A moment hierarchy for spins 2 on a ring of 8 with second-neighbour bonds

All 8 sites have spin s = 2. H = Σ J Sᵢ·Sⱼ over 16 bonds:
J = 1 on 1–2, 1–8, 2–3, 3–4, 4–5, 5–6, 6–7, 7–8
J = −1 on 1–3, 1–7, 2–4, 2–8, 3–5, 4–6, 5–7, 6–8
It has 390,625 states and 16 site symmetries. Enclose its ground-state energy E₀.

Bounds are rounded outwards (lower ones down, upper ones up). Gaps and percentages come from the printed bounds.

Luttinger–Tisza. The matrix J has det(x − J) = x(x + 4)(x − 2)²(x² − 2)². Its lowest eigenvalue is −4, so J + μ ⪰ 0 for μ = 4. Then H + ½Σ μSᵢ² is a sum of squares, and E₀ ≥ −½Σ μ s(s+1) = −½(8×4×6) ≥ −96.000. With s² instead, unentangled states have ⟨H⟩ ≥ −64.000.

Or split H into solvable pieces and their symmetry images, and add up the minima. S(A) sums the spins on the sites A:
  0.5 S₁·S(2,8) ≥ −0.5×2×(4 + 1) = −5 [8 images]
  −S₁·S₃ ≥ −2×2 = −4; likewise S₁·S₇, S₂·S₄, S₂·S₈, S₃·S₅, S₄·S₆, S₅·S₇ and S₆·S₈
Pairs in several pieces get their full J: 2×0.5 = 1 on 1–2 (and pairs equivalent by symmetry). So E₀ ≥ −8×5 − 8×4 = −72. Luttinger–Tisza's optimum would make −S₁·S₃ ≈ −6.0, below its minimum.

From above, couple spins of sizes a and b to c (a ⊗ b → c), step by step. In a coupled state Sᵢ acts as gᵢS(A) (projection theorem), with g = 1 at first. Joining A to B adds the energy K times the product S(A)·S(B), where K = Σ J gᵢgⱼ over the bonds between them:
  Align S(1,3,5,7) to 8: g = 1/4, inner bonds −4×1×4 = −16.
  Align S(2,4,6,8) to 8: g = 1/4, inner bonds −4×1×4 = −16.
  S(1,3,5,7) with S(2,4,6,8), 8 ⊗ 8 → 0: product (0 − 72 − 72)/2 = −72, K = 8×1×(1/4)×(1/4) = 0.5, energy −36.
So E₀ ≤ −2×16 − 36 = −68, with S = 0.

Matrix-product states of spin 0 keeping 10, 30 and 74 multiplets (0.4 s) certify E₀ ≤ −69.140, −69.1602 and −69.1602. From below, minimize ⟨H⟩ over moments that obey ⟨O†O⟩ ≥ 0 for O in a growing span of operators, and two commutator conditions that any ground state meets. Quadratics are Sᵢ·Sⱼ, Sᵢ×Sⱼ and the symmetric traceless tensors SᵢᵃSⱼᵇ (also with i = j). Gaps are relative to the best trial energy, −69.1602:
  the identity and the 8 spins, which is Luttinger–Tisza with the best μ (4 moments, <0.1 s): E₀ ≥ −96.000, gap 39%
  + quadratics on the 16 bonds (37 moments, <0.1 s): E₀ ≥ −69.372, gap 0.31%
  + quadratics on all 28 pairs (42 moments, <0.1 s): E₀ ≥ −69.235, gap 0.11%
  + ⟨[H, Sᵢ·Sⱼ×Sₖ]⟩ = 0 (42 moments, <0.1 s): E₀ ≥ −69.225, gap 0.094%
  + ⟨[O†, [H, O]]⟩ ≥ 0 (42 moments, 0.2 s): E₀ ≥ −69.197, gap 0.053%
  + Sᵢ(Sⱼ·Sₖ) and Sᵢ·Sⱼ×Sₖ on connected sites (258 moments, 0.4 s): E₀ ≥ −69.1606, gap <0.001%
So −8.64508 ≤ E₀/8 ≤ −8.64502. Entanglement gains at least −64 + 69.1602 = 5.1602, and the enclosure's width, 0.0004, is 0.0078% of that.

The quadratics gain 26.765 in reaching −69.235. That bound falls to −71.185 (7% of the gain lost) without Sᵢ·Sⱼ, falls to −86.116 (63% of the gain lost) without Sᵢ×Sⱼ and barely changes without the tensors.

Uncertified mean ⟨Sᵢ·Sⱼ⟩ in the last relaxation (trial state in brackets):
  distance 1: −4.72 (−4.72) on 8 pairs like 1–2, 3.92 (3.92) on 8 pairs like 1–3
  distance 2: −4.13 (−4.13) on 8 pairs like 1–4, 3.85 (3.85) on 4 pairs like 1–5
The pieces' gap of 4.1% arises as the trial state's unrounded correlations give 0.5 S₁·S(2,8) ≈ −4.72 against −5 and −S₁·S₃ ≈ −3.92 against −4.

With ⟨H⟩ at most the trial energy, quadratics and commutators certify that in any ground state ⟨Sᵢ·Sⱼ⟩, averaged over the 8 pairs like 1–3, is in [3.91, 3.93], out of [−6, 4]. Likewise S(S+1) ≤ 0.2, so the total spin is 0. As no loop is frustrated, Lieb–Mattis agrees.